Two-mode Dicke model of 4 + 1 qubits with a diamagnetic term and a direct dipole coupling

Qubits with Pauli matrices X, Y, Z form groups of N = 4 and 1, and Σₛ sums over group s. They couple to two untruncated modes through q = a + a†, q′ = b + b† and yₛ = ΣₛXᵢ/√Nₛ. In units of a's quantum,
H = a†a + 4b†b + 0.25Σ₁Zᵢ + Σ₂Zᵢ + 0.1q² + 0.25qy₁ + 0.4qy₂ + 0.3q′y₂ + 0.1y₁².
Enclose the ground energy E over all spin sectors, and ⟨q²⟩.

Bounds and percentage ranges are rounded outwards (lower ends down, upper ends up), and product states' energies are rounded up. Gaps and percentage errors come from the printed numbers.

With |A|² = A†A, a†a = |a − a†|²/4 + q²/4 − 1/2, so the commuting coordinates x = (q, q′, y₁, y₂) have the potential xᵀKx/4, with K = [1.4, 0, 0.5, 0.8; 0, 4, 0, 0.6; 0.5, 0, 0.4, 0; 0.8, 0.6, 0, 0]. The qubits' splittings are Δ = 0.5, 2. If each group were an oscillator (Holstein–Primakoff), the squared frequencies would be the eigenvalues of diag(1, 4, 0.5, 2)(K + diag(0, 0, 0.5, 2)), so z⁴ − 21.85z³ + 97.345z² − 102.116z + 21.6496 = 0 and z ≈ 0.284, 1.11, 4.22, 16.2. The unrounded roots estimate E as (Σ√z − 7.5)/2 − 2 ≈ −1.91458. A product state with ⟨X⟩ = 0, 0, and each mode in its best Gaussian state, gives E ≤ −1.8083. Ritz's method on 4960 permutation-symmetric states about it gives E ≤ −1.9085, a gain of C ≈ 0.100.

From below, subtract |A|²/4 for one operator A on each mode and each qubit, as if the ground state were a Gaussian in x.
For a: A = (a − a†) + 1.108q − 0.01q′ + 0.303y₁ + 0.267y₂. Its commutator leaves (1.108 − 1)/2 = 0.054.
For b: A = 2(b − b†) − 0.019q + 1.995q′ + 0.004y₁ + 0.204y₂. Its commutator leaves (3.99 − 4)/2 = −0.005.
For a qubit of group 1: A = −icY + 0.663(X − y₁/√4) + (0.209q + 0.001q′ + 0.862y₁ − 0.022y₂)/√4. Its own X has the weight 0.663 + (0.862 − 0.663)/4 = 0.71275, so c = 0.5/0.71275 ≈ 0.70151 makes the commutator supply 0.25Z. In the sum over the group, Σ(X − y/√N)² = N − y² and its cross terms cancel, so the group costs 4(c² + 0.663²)/4 ≤ 0.9317.
For the single qubit: A = −icY + 0.355q + 0.136q′ − 0.043y₁ + 1.443y₂, with c = 2/1.443. Adding 1.484²(y₂² − 1)/4 = 0 makes its cost (c² + 1.484²)/4 ≤ 1.0309.
Let W's rows be the linear forms in x that end each A. What is left of K is
K + diag(0, 0, 0.663², 1.484²) − WᵀW = [0.002269, 0.000496, −0.000541, 0.000373; 0.000496, 0.001378, 0.000036, −0.000536; −0.000541, 0.000036, 0.002851, −0.000704; 0.000373, −0.000536, −0.000704, 0.006618].
That is positive semidefinite, with the nonzero pivots 0.0023, 0.0013, 0.0027, 0.0061, so E ≥ 0.054 − 0.005 − 0.9317 − 1.0309 = −1.9136.

With more digits, and with parts of W left out:
restriction | lower bound | gap/C | time
no x in the modes' A (adiabatic) | −4.413 | 25 | 10 ms
W diagonal | −2.817 | 9.1 | 10 ms
no q or q′ in the qubits' A | −2.001 | 0.93 | 10 ms
no y in the modes' A | −2.012 | 1.0 | 10 ms
no restriction | −1.9103 | 0.018 | 10 ms
The oscillator estimate is too low by 4.2% to 6.1% of C.

Re-optimized squares give H + 0.05q² ≥ −1.8611 and H − 0.05q² ≥ −1.9655. Subtracting E ≤ −1.9085 and dividing shows 0.948 ≤ ⟨q²⟩ ≤ 1.14 in the ground state, where a's vacuum has 1.

With one thing changed, and C taken afresh in each row:
change | product state's ⟨X⟩ | its energy | oscillator estimate | E | gap/C
mode–qubit couplings × 0.25 | 0, 0 | −1.808392 | −1.827940 | [−1.825949, −1.825856] | 0.0053
× 0.5 | 0, 0 | −1.80839 | −1.84331 | [−1.84140, −1.84123] | 0.0052
× 0.75 | 0, 0 | −1.80839 | −1.87081 | [−1.86856, −1.86804] | 0.0087
× 1.5 | 0.317, 0.419 | −1.814 | unstable | [−2.074, −2.056] | 0.074
× 2 | 0.867, 0.891 | −2.389 | unstable | [−2.613, −2.491] | 1.2
each N × 4 | 0, 0 | −7.80839 | −7.91458 | [−7.91342, −7.91284] | 0.0056
each N × 20 | 0, 0 | −39.80839 | −39.91458 | [−39.91435, −39.91421] | 0.0013